Order of two Bloch levels at Γ in a rectangular lattice with plane group pm

A particle in the infinite continuum has H = −∇² + V, with

V = 0.3 C₁ + 0.2 C₂ + 0.2 C₃
C₁ = cos x
C₂ = sin y
C₃ = cos x cos y

The coordinates are the phases bᵢ·r of the cell's reciprocal basis, so ∇² = ∂x² + 1.5∂y², with energies in units of ħ²b₁²/2m. Reciprocal vectors G = (h, j) have integer entries, and |G|² = h² + 1.5j².

At Bloch vector k = (0, 0), sector A is odd under (x, y) → (−x, y). Sector B is even under (−x, y). Bound their lowest levels, E_A and E_B, and Δ = E_B − E_A.

Bounds and percentage ranges are rounded outwards (lower limits down, upper ones up). Percentages and bounds on Δ come from the printed numbers.

Term by term V ≥ −(0.3×1 + 0.2×1 + 0.2×1) = −0.7, and subdividing the cell proves V ≥ v = −0.583.

Sector A has symmetrized waves of kinetic energy 1, 2.5, 2.5, …, of which seven are needed.

function | kinetic energy t | mean square
f₁ = sin x | 1 | 1/2
f₂ = sin x sin y | 2.5 | 1/4
f₃ = sin 2x | 4 | 1/2
f₄ = sin 2x sin y | 5.5 | 1/4
f₅ = sin 2x cos y | 5.5 | 1/4
f₆ = sin x cos 2y | 7 | 1/4
f₇ = sin 2x sin 2y | 10 | 1/4

C₁f₁ = (1/2) f₃
C₂f₁ = f₂
C₃f₁ = (1/2) f₅
Vf₁ = 0.2 f₂ + 0.15 f₃ + 0.1 f₅
C₁f₂ = (1/2) f₄
C₂f₂ = (1/2) f₁ − (1/2) f₆
C₃f₂ = (1/4) f₇
Vf₂ = 0.1 f₁ + 0.15 f₄ − 0.1 f₆ + 0.05 f₇

So f₁ has energy θ = 1, and squared couplings (after normalization) w₂ = 0.2²/2 = 0.02, w₃ = 0.15² = 0.0225 and w₅ = 0.1²/2 = 0.005. Orthogonal to f₁ and f₂, H ≥ t + v ≥ 2.5 − 0.583 = 1.917. So E = 0.9763 is a lower bound if the Schur complement of H − E on f₁ and f₂ is nonnegative. Each other function lowers that by at most the product of its couplings over t + v − E, which leaves 1/2 × [[a, b], [b, c]], with
a = 0.0237 − 0.0225/2.4407 − 0.005/3.9407 ≥ 0.01321
c = 0.76185 − 0.01125/3.9407 − 0.005/5.4407 − 0.00125/8.4407 ≥ 0.75792
b = 0.1
As a > 0 and ac ≥ b², E_A ≥ 0.9763. From above, f₁ + u f₂ has energy (1 + 0.2 u + 1.25 u²)/(1 + 0.5 u²), and u = −0.13 gives E_A ≤ 0.9868.

Sector B starts at t = 0, 1, 1.5, …, of which eight are needed.

function | t | mean square
g₁ = 1 | 0 | 1
g₂ = cos x | 1 | 1/2
g₃ = cos y | 1.5 | 1/2
g₄ = sin y | 1.5 | 1/2
g₅ = cos x cos y | 2.5 | 1/4
g₆ = cos x sin y | 2.5 | 1/4
g₇ = cos 2x | 4 | 1/2
g₈ = cos 2x cos y | 5.5 | 1/4

C₁g₁ = g₂
C₂g₁ = g₄
C₃g₁ = g₅
Vg₁ = 0.3 g₂ + 0.2 g₄ + 0.2 g₅
C₁g₂ = (1/2) g₁ + (1/2) g₇
C₂g₂ = g₆
C₃g₂ = (1/2) g₃ + (1/2) g₈
Vg₂ = 0.15 g₁ + 0.1 g₃ + 0.2 g₆ + 0.15 g₇ + 0.1 g₈

Here θ = 0, and w₂ = 0.3²/2 = 0.045, w₄ = 0.2²/2 = 0.02 and w₅ = 0.2²/4 = 0.01. Keeping g₁ and g₂, with E = −0.069 below 1.5 − 0.583:
a = 0.069 − 0.02/0.986 − 0.01/1.986 ≥ 0.0436
c = 0.5345 − 0.005/0.986 − 0.01/1.986 − 0.01125/3.486 − 0.0025/4.986 ≥ 0.5206
b = 0.15
As a > 0 and ac ≥ b², E_B ≥ −0.069. From above, g₁ + u g₂ has energy (0.3 u + 0.5 u²)/(1 + 0.5 u²), and u = −0.29 gives E_B ≤ −0.043.

So far −1.0558 ≤ Δ ≤ −1.0193, which already puts B lower. Now let P project on a sector's n functions of least kinetic energy, listed above or not. Ritz's upper bound ignores the rest. Schur's lower bound keeps the couplings to them, but lowers V to −0.583 among them. Aronszajn's lowers W = V + 0.583 ≥ 0 to WP(PWP)⁻¹PW, and also bounds the second level, which Temple's inequality needs.

sector | n | Ritz (upper) | Schur | Aronszajn | Temple | (upper − best lower)/splitting | time
A | 1 | 1.000 | 0.968 | 0.970 | 0.948 | 2.9% | 3 ms
A | 3 | 0.987 | 0.976 | 0.976 | 0.968 | 1.1% | 3 ms
A | 8 | 0.978174 | 0.978155 | 0.978155 | 0.978075 | 0.0018% | 3 ms
B | 1 | 0.000 | −0.110 | −0.095 | −0.137 | 9.1% | 3 ms
B | 4 | −0.0557 | −0.0624 | −0.0619 | −0.0686 | 0.60% | 3 ms
B | 9 | −0.060919 | −0.060947 | −0.060947 | −0.061078 | 0.0027% | 3 ms
B | 20 | −0.06094495 | −0.06094497 | −0.06094497 | −0.06094506 | 1.9×10⁻⁶% | 4 ms

Hence −1.03911897 ≤ Δ ≤ −1.03909995, and B is lower. Among all the levels at this k (uncertified), E_A is band 2 and E_B is band 1.

First-order perturbation theory gives Δ = −1. Second order gives 1 − 0.02/1.5 − 0.0225/3 − 0.005/4.5 ≈ 0.978056 for A, which is provably too low, by 0.0095% to 0.012% of |Δ|. For B it gives 0 − 0.045/1 − 0.02/1.5 − 0.01/2.5 ≈ −0.062333, which is provably too low, by about 0.13% of |Δ|.

Against E_A ≈ 0.97816 (from a more precise calculation), at n = 3 the Ritz value, 0.98679, is 0.00863 too high and the Schur bound, 0.97628, is 0.00188 too low. The omitted part of the state has mean kinetic energy 4.2 and mean potential −0.03 (uncertified), where the bound assumes −0.583. Giving every omitted function the least of their kinetic energies, 4, makes the Schur bound 0.97544, which multiplies its error by 1.4. Using the floor −0.7 instead makes the Schur bound 0.97578, which multiplies its error by 1.3.